Li²⁺ in a spherical cavity with a screening cloud: local-energy bounds

In atomic units, H = −½∇² − 3/r + 1.125 − (3/128)r² acts in the 3D continuum region r < 4, with ψ = 0 at r = 4. The terms after the first two are the potential of a uniform cloud of charge −3 that fills the ball. Bound E, the second level with ℓ = 3, from both sides. Levels are counted within that sector.

Bounds, including intermediate ones, are rounded outwards (lower ones down, upper ones up). Gaps and shortfalls come from the printed numbers.

The terms 1.125 − (3/128)r² are at least 0.75. Removing the wall at r = 4 lowers every level, to the Coulomb level n = 3 + 2 = 5, so E ≥ −3²/(2·5²) + 0.75 = 0.5700. A share 0.29 of the kinetic energy holds −3/r above its level n = 4, −(9/32)/0.29. The other 0.71 sees the empty cavity, whose second level exceeds 3.391, so E ≥ 0.71·3.391 − (9/32)/0.29 + 0.75 ≥ 2.187. The tangent 3/r ≤ 3/r² + 3/4 turns the empty cavity's Bessel order 7/2 into 5/2. That function's second positive zero exceeds 9.095, so E ≥ 9.095²/32 − 3/4 + 0.75 ≥ 2.584.

Put r = 4x and write the radial function as r³ f(x). On 0 < x < 1,
  Hf = [−x f″ − 8f′ − (24 − 36x + 12x³)f]/(32x).
The boundary condition is f(1) = 0. Any such f with one simple node and a bounded local energy e = Hf/f is the second eigenfunction of H − e, with eigenvalue 0, so E lies between the extremes of e. The node is put at x = 9/14. For e to stay finite, f needs f′(0) = −3f(0) (the cusp), f″(1) = −8f′(1) and f″(9/14) = −(112/9)f′(9/14).

The simplest choice is f = 33291 − 99873x + 34752x² + 155072x³ − 182238x⁴ + 58996x⁵ = (1 − x)(9 − 14x)(3699 − 1644x − 6094x² + 4214x³). Then e = (82497 − 41442x − 91227x² + 42858x³ + 18282x⁴ − 12642x⁵)/(29592 − 13152x − 48752x² + 33712x³), which is least at x = 1 and greatest near x = 0.74, so −837/700 ≤ E ≤ 3.22.

Degree 6 allows:
  f = (1 − x)(9 − 14x)(459 − 204x − 1228x² + 1502x³ − 504x⁴) = 4131 − 12393x + 66x² + 38906x³ − 56274x⁴ + 32620x⁵ − 7056x⁶,
  f′ = −12393 + 132x + 116718x² − 225096x³ + 163100x⁴ − 42336x⁵,
  f″ = 132 + 233436x − 675288x² + 652400x³ − 211680x⁴,
  32x·Hf = 444960x − 1614912x² + 1495116x³ + 942708x⁴ − 2259168x⁵ + 876792x⁶ + 421272x⁷ − 391440x⁸ + 84672x⁹,
  e = (12360 − 13272x − 11613x² + 17154x³ − 852x⁴ − 4506x⁵ + 1512x⁶)/(3672 − 1632x − 9824x² + 12016x³ − 4032x⁴).
Expand both polynomials in x^j(1 − x)^(6 − j):
j | numerator | denominator | ratio
0 | 12360 | 3672 | 3.37
1 | 60888 | 20400 | 2.98
2 | 107427 | 37096 | 2.90
3 | 85182 | 29840 | 2.85
4 | 33612 | 11832 | 2.84
5 | 6600 | 2560 | 2.58
6 | 783 | 200 | 3.92
The denominators are positive, so f has no other zero and e is a weighted mean of the ratios. Rows 5 and 6, rounded outwards, prove 2.57 ≤ E ≤ 3.92. Subdivision sharpens that to 2.85 ≤ E ≤ 3.92, with e least near x = 0.72.

Degree 8 does better:
  f = (1 − x)(9 − 14x)(459 − 204x − 895x² + 437x³ + 823x⁴ − 791x⁵ + 196x⁶) = 4131 − 12393x + 3063x² + 21662x³ − 15174x⁴ − 19930x⁵ + 31479x⁶ − 15582x⁷ + 2744x⁸,
  f′ = −12393 + 6126x + 64986x² − 60696x³ − 99650x⁴ + 188874x⁵ − 109074x⁶ + 21952x⁷,
  f″ = 6126 + 129972x − 182088x² − 398600x³ + 944370x⁴ − 654444x⁵ + 153664x⁶,
  32x·Hf = 391014x − 1169520x² + 208464x³ + 2488524x⁴ − 2560062x⁵ − 205884x⁶ + 1360020x⁷ − 387648x⁸ − 278964x⁹ + 186984x¹⁰ − 32928x¹¹,
  e = (21723 − 9459x − 46383x² + 34431x³ + 17916x⁴ − 19212x⁵ − 1410x⁶ + 4746x⁷ − 1176x⁸)/(7344 − 3264x − 14320x² + 6992x³ + 13168x⁴ − 12656x⁵ + 3136x⁶).
Expand both polynomials in x^j(1 − x)^(8 − j):
j | numerator | denominator | ratio
0 | 21723 | 7344 | 2.9579
1 | 164325 | 55488 | 2.9615
2 | 495648 | 168464 | 2.9422
3 | 773982 | 263792 | 2.9341
4 | 683871 | 233168 | 2.9330
5 | 354525 | 120560 | 2.9407
6 | 106620 | 36384 | 2.9304
7 | 17382 | 5920 | 2.9361
8 | 1176 | 400 | 2.9400
Rows 6 and 1 prove 2.9304 ≤ E ≤ 2.9615. Subdivision sharpens that to 2.9352 ≤ E ≤ 2.9583, with e least near x = 0.81.

The next level in the sector is Δ ≈ 2.30 higher. Polynomials that share a numerical solution's node, near x = 0.6431, are fitted to flatten e about its energy. Checked exactly, they give:
degree | lower | upper | gap/Δ | seconds
7 | 2.894 | 2.977 | 0.036 | 0.01
9 | 2.9378 | 2.9396 | 7.8e-4 | 0.02
11 | 2.9385756 | 2.9385806 | 2.2e-6 | 0.02
13 | 2.93857776 | 2.93857820 | 1.9e-7 | 0.04

At E ≈ 2.9386 the eigenfunction's series begins 1 − 3x + 0.776x² + 5.18x³ − 4.12x⁴ − 2.76x⁵, and f/4131 begins 1 − 3x + 0.741x² + 5.24x³ − 3.67x⁴ − 4.82x⁵. The printed f of degree 8 has ⟨r⟩ ≈ 2.349, against 2.349 for the eigenfunction (both uncertified). Its bounds are 0.010 Δ apart, while its mean energy is only 9.6e-7 Δ above E (from unrounded values). With the node held at 9/14, the fit of degree 13 gives only 2.9347 ≤ E ≤ 2.9411, a gap of 0.0028 Δ. The comparison bounds fall short of the best upper bound by 1.0 Δ (free atom), 0.33 Δ (shared kinetic energy) and 0.15 Δ (inverse-square tangent).

Local-energy bounds on the lowest level at four values of ℓ:
ℓ | lower | upper
0 | −3.3829 | −3.3828
1 | −0.0542 | −0.0541
2 | 0.7106 | 0.7107
3 | 1.3080 | 1.3081
So E lies above the lowest levels of ℓ = 0, 1, 2 and 3.